Bounds on BHe₂⁷⁺ (isosceles triangle with apex angle 120°, R = 0.8 bohr) carried over from other molecules

Two electrons move in the continuum around fixed nuclei: B and He(2) are each a distance R from He(1), at an angle of 120°, where R = 0.8. In atomic units Ĥ = h₁ + h₂ + 1/r₁₂, with h = −∇²/2 − 5/r_B − 2/r_He(1) − 2/r_He(2). Energies omit the nuclear repulsion, 4/0.8 + 10/0.8 + 10/1.3856 ≈ 24.717. The point group is Cs, with B at (0.47, 0, 0), He(1) at (−0.29, −0.26, 0) and He(2) at (−0.89, 0.26, 0). How well do certified results for other charges and sizes bound the energy E of its lowest singlet and triplet, with no new integral?

Bounds are rounded outwards (lower ones down, upper ones up), with L/κ and its weighted sum rounded down and the cost of missing charge up. Percentages come from the printed numbers.

Let another molecule have the certified lower bound L, and fit on some of these centres when enlarged κ times. Scaling gives κT − ΣZ/r + 1/r₁₂ ≥ L/κ with its charges Z, where T is the kinetic energy. From a library of solved molecules of comparable charge and size, a linear program picks some, with weights w that use no more repulsion than Ĥ has (Σw ≤ 1), and leave a share t = 1 − Σwκ ≥ 0 of T. If charges totalling z are missing once w is rounded down, they and tT are bounded like a hydrogenic atom, which costs z²/t for singlets and 5z²/(8t) for triplets. Then E is at least Σ wL/κ less that cost. Each row names a molecule, its charges and the centres that it is put on, and κ is the first two centres' distance here over that in the molecule (rounded up if irrational).

singlets of diatomics | L | κ | Z at B | Z at He(1) | Z at He(2) | L/κ | w
LiHe³⁺ (3, 2) on B, He(1) | −10.109 | 0.8/1.5 = 8/15 | 3 | 2 | 0 | −18.955 | 0.123
LiHe³⁺ (3, 2) on B, He(2) | −8.896 | 1.385641/2.5 ≈ 0.55426 | 3 | 0 | 2 | −16.051 | 0.051
BBe⁷⁺ (5, 4) on B, He(2) | −27.413 | 1.385641/1.5 ≈ 0.92377 | 5 | 0 | 4 | −29.676 | 0.474
CB⁹⁺ (6, 5) on B, He(1) | −51.191 | 0.8/0.6 = 4/3 | 6 | 5 | 0 | −38.394 | 0.35
weighted sum |  | 18720017/18750000 | 4.992 | 1.996 | 1.998 | −30.6544 | 0.998

With z = 0.008 + 0.004 + 0.002 and t = 29983/18750000, E ≥ −30.6544 − 0.1226 = −30.7770.

singlets of up to three centres | L | κ | Z at B | Z at He(1) | Z at He(2) | L/κ | w
BeLiH⁶⁺ (4, 1, 3) on B, He(1), He(2) | −19.264 | 0.8/1 = 0.8 | 4 | 1 | 3 | −24.080 | 0.5
BeHe₂⁶⁺ (4, 2, 2) on B, He(1), He(2) | −20.241 | 0.8/1 = 0.8 | 4 | 2 | 2 | −25.302 | 0.25
OBe¹⁰⁺ (8, 4) on B, He(1) | −75.630 | 0.8/0.5 = 1.6 | 8 | 4 | 0 | −47.269 | 0.25
weighted sum |  | 1 | 5 | 2 | 2 | −30.1828 | 1

No charge is missing, so E ≥ −30.1828. From above, the library's best singlet trial function for this shape, that of BeHeH⁵⁺ (4, 1, 2) on B, He(1), He(2), with κ = 0.8, has T ≤ 13.454, 1/r₁₂ ≤ 2.157 and Σ1/r ≥ 7.287 at B, 2.111 at He(1) and 1.196 at He(2), so E ≤ 13.454/0.8² + (2.157 − 5·7.287 − 2·2.111 − 2·1.196)/0.8 ≤ −30.093.

triplets of diatomics | L | κ | Z at B | Z at He(1) | Z at He(2) | L/κ | w
Li₂⁴⁺ (3, 3) on B, He(1) | −12.860 | 0.8/1.25 = 0.64 | 3 | 3 | 0 | −20.094 | 0.368
CBe⁸⁺ (6, 4) on B, He(2) | −33.279 | 1.385641/1.25 ≈ 1.10852 | 6 | 0 | 4 | −30.022 | 0.421
CB⁹⁺ (6, 5) on B, He(1) | −46.157 | 0.8/0.6 = 4/3 | 6 | 5 | 0 | −34.618 | 0.104
NC¹¹⁺ (7, 6) on B, He(2) | −54.574 | 1.385641/1 ≈ 1.38565 | 7 | 0 | 6 | −39.386 | 0.052
N₂¹²⁺ (7, 7) on B, He(1) | −73.831 | 0.8/0.5 = 1.6 | 7 | 7 | 0 | −46.145 | 0.052
weighted sum |  | 37354777/37500000 | 4.982 | 1.988 | 1.996 | −28.0818 | 0.997

With z = 0.018 + 0.012 + 0.004 and t = 145223/37500000, E ≥ −28.0818 − 0.1866 = −28.2684.

triplets of up to three centres | L | κ | Z at B | Z at He(1) | Z at He(2) | L/κ | w
BeHe₂⁶⁺ (4, 2, 2) on B, He(1), He(2) | −17.838 | 0.8/1 = 0.8 | 4 | 2 | 2 | −22.298 | 1
weighted sum |  | 0.8 | 4 | 2 | 2 | −22.2980 | 1

With z = 1 and t = 0.2, E ≥ −22.2980 − 3.1250 = −25.4230. From above, the library's best triplet trial function for this shape, that of BeHe₂⁶⁺ (4, 2, 2) on B, He(1), He(2), with κ = 0.8, has T ≤ 11.355, 1/r₁₂ ≤ 0.853 and Σ1/r ≥ 4.945 at B, 3.106 at He(1) and 2.025 at He(2), so E ≤ 11.355/0.8² + (0.853 − 5·4.945 − 2·3.106 − 2·2.025)/0.8 ≤ −24.925.

Solving this system directly shows the losses. In brackets is each bound's distance from the direct upper bound, relative to the ionization energy (the ion's ground energy, from a separate trial function, less this level's upper bound: −16.520 + 30.129 = 13.609 for ¹A′, −16.520 + 25.022 = 8.502 for ³A′):

spin | direct enclosure | direct, without electron repulsion | carried lower bounds | carried upper bound
singlet | [−30.1295773, −30.1295437] | −33.044 (21%) | −30.7770 (4.8%), −30.1828 (0.39%) | −30.093 (0.27%)
triplet | [−25.022878, −25.022398] | −26.130 (13%) | −28.2684 (38%), −25.4230 (4.7%) | −24.925 (1.1%)

The carried bounds alone put the triplet at least 4.6700 above the singlet.